Energy bounds for the spin-½ Heisenberg chain with Fibonacci bonds

An infinite chain has spins Sₙ of length ½ (ħ = 1). A bond of type A adds Sₙ·Sₙ₊₁ to H, and one of type B adds 0.75 Sₙ·Sₙ₊₁. The letters are those of the infinite word that A → AB, B → A generates. Bound the ground-state energy per site, e.

Bounds are rounded outwards (lower ones down, upper ones up). Gaps come from the printed bounds.

The word begins ABAABABAABAABABAABABAABA. The letter counts transform by [[1, 1], [1, 0]], with leading eigenvalue (1 + √5)/2, so A and B have frequencies (−1 + √5)/2 and (3 − √5)/2. Counting longer words in the substituted ones gives theirs likewise. Share each term equally among the windows of three spins that hold it. H is the sum of the windows' operators, so e is at least the mean of their lowest levels.

bonds | frequency | operator | lowest level
AA | −2 + √5 | 0.5 S₁·S₂ + 0.5 S₂·S₃ | −0.5
AB | (3 − √5)/2 | 0.5 S₁·S₂ + 0.375 S₂·S₃ | −(7 + 2√13)/32 ≈ −0.4441
BA | (3 − √5)/2 | 0.375 S₁·S₂ + 0.5 S₂·S₃ | −(7 + 2√13)/32 ≈ −0.4441

So e ≥ −0.4573.

On four spins equal shares give −0.4894. Shares may depend on the word, if they still add up along the chain. These optimized and rounded ones do better:

bonds | frequency | operator | lowest level
AAB | −2 + √5 | 0.3 S₁·S₂ + 0.7 S₂·S₃ + 0.35 S₃·S₄ | −(27 + 2√183)/80 ≈ −0.6757
ABA | (3 − √5)/2 | 0 | 0
BAA | −2 + √5 | 0.4 S₁·S₂ + 0.7 S₂·S₃ + 0.3 S₃·S₄ | −0.7
BAB | (7 − 3√5)/2 | 0.4 S₁·S₂ + S₂·S₃ + 0.35 S₃·S₄ | −(7 + 2√13)/16 ≈ −0.8882

So e ≥ −0.4544.

On five spins equal shares give −0.4408. These optimized and rounded ones do better:

bonds | frequency | operator | lowest level
AABA | −2 + √5 | 0.2 S₁·S₂ + 0.3 S₂·S₃ + 0.2 S₃·S₄ + 0.15 S₄·S₅ | −0.4020
ABAA | −2 + √5 | 0.15 S₁·S₂ + 0.25 S₂·S₃ + 0.3 S₃·S₄ + 0.2 S₄·S₅ | −0.4221
ABAB | (7 − 3√5)/2 | 0.15 S₁·S₂ + 0.25 S₂·S₃ + 0.35 S₃·S₄ + 0.15 S₄·S₅ | −0.4269
BAAB | −2 + √5 | 0.15 S₁·S₂ + 0.35 S₂·S₃ + 0.35 S₃·S₄ + 0.15 S₄·S₅ | −0.4676
BABA | (7 − 3√5)/2 | 0.15 S₁·S₂ + 0.35 S₂·S₃ + 0.2 S₃·S₄ + 0.15 S₄·S₅ | −0.4123

So e ≥ −0.4274.

From above, cut the chain into blocks in symmetrized ground states, so that cut bonds average to zero. For example, open blocks have ground energies −0.750 for A, −0.563 for B, −1.448 for AAB, −1.563 for ABA and −1.286 for BAB. Optimized cuts give e ≤ −0.341 for blocks of up to 2 spins, −0.369 for 4, −0.382 for 6, −0.391 for 8, −0.392 for 10, −0.394 for 12 and −0.396 for 14. With up to six, the main blocks are AABAA (54% of the spins), ABAA (28%) and A (18%). After 15 substitutions A and B become blocks of 1597 and 987 spins that tile the chain with the frequencies of A and B. On them, matrix-product states of bond dimension 16 have energies of at most −646.61 and −399.44, so the mean energy over the mean length gives e ≤ −0.404.

In the optimized lower bounds below, each window may pass to the next any operator on their common spins, which can beat the shares printed above. A gap is the distance to −0.404, as a fraction of |e| ≈ 0.404.

spins | words | equal shares | gap | optimized | gap | time
3 | 3 | −0.4573 | 13% | −0.4573 | 13% | 0.05 s
4 | 4 | −0.4894 | 21% | −0.4542 | 12% | 0.09 s
5 | 5 | −0.4408 | 9.1% | −0.427 | 5.7% | 0.2 s
6 | 6 | −0.454 | 12% | −0.424 | 5.0% | 0.3 s
7 | 7 | −0.433 | 7.2% | −0.416 | 3.0% | 0.5 s
8 | 8 | −0.440 | 8.9% | −0.416 | 3.0% | 2 s

Hence −0.416 ≤ e ≤ −0.404. The lower bound comes from the optimized windows of seven spins in this table, by a separate certificate that is not printed.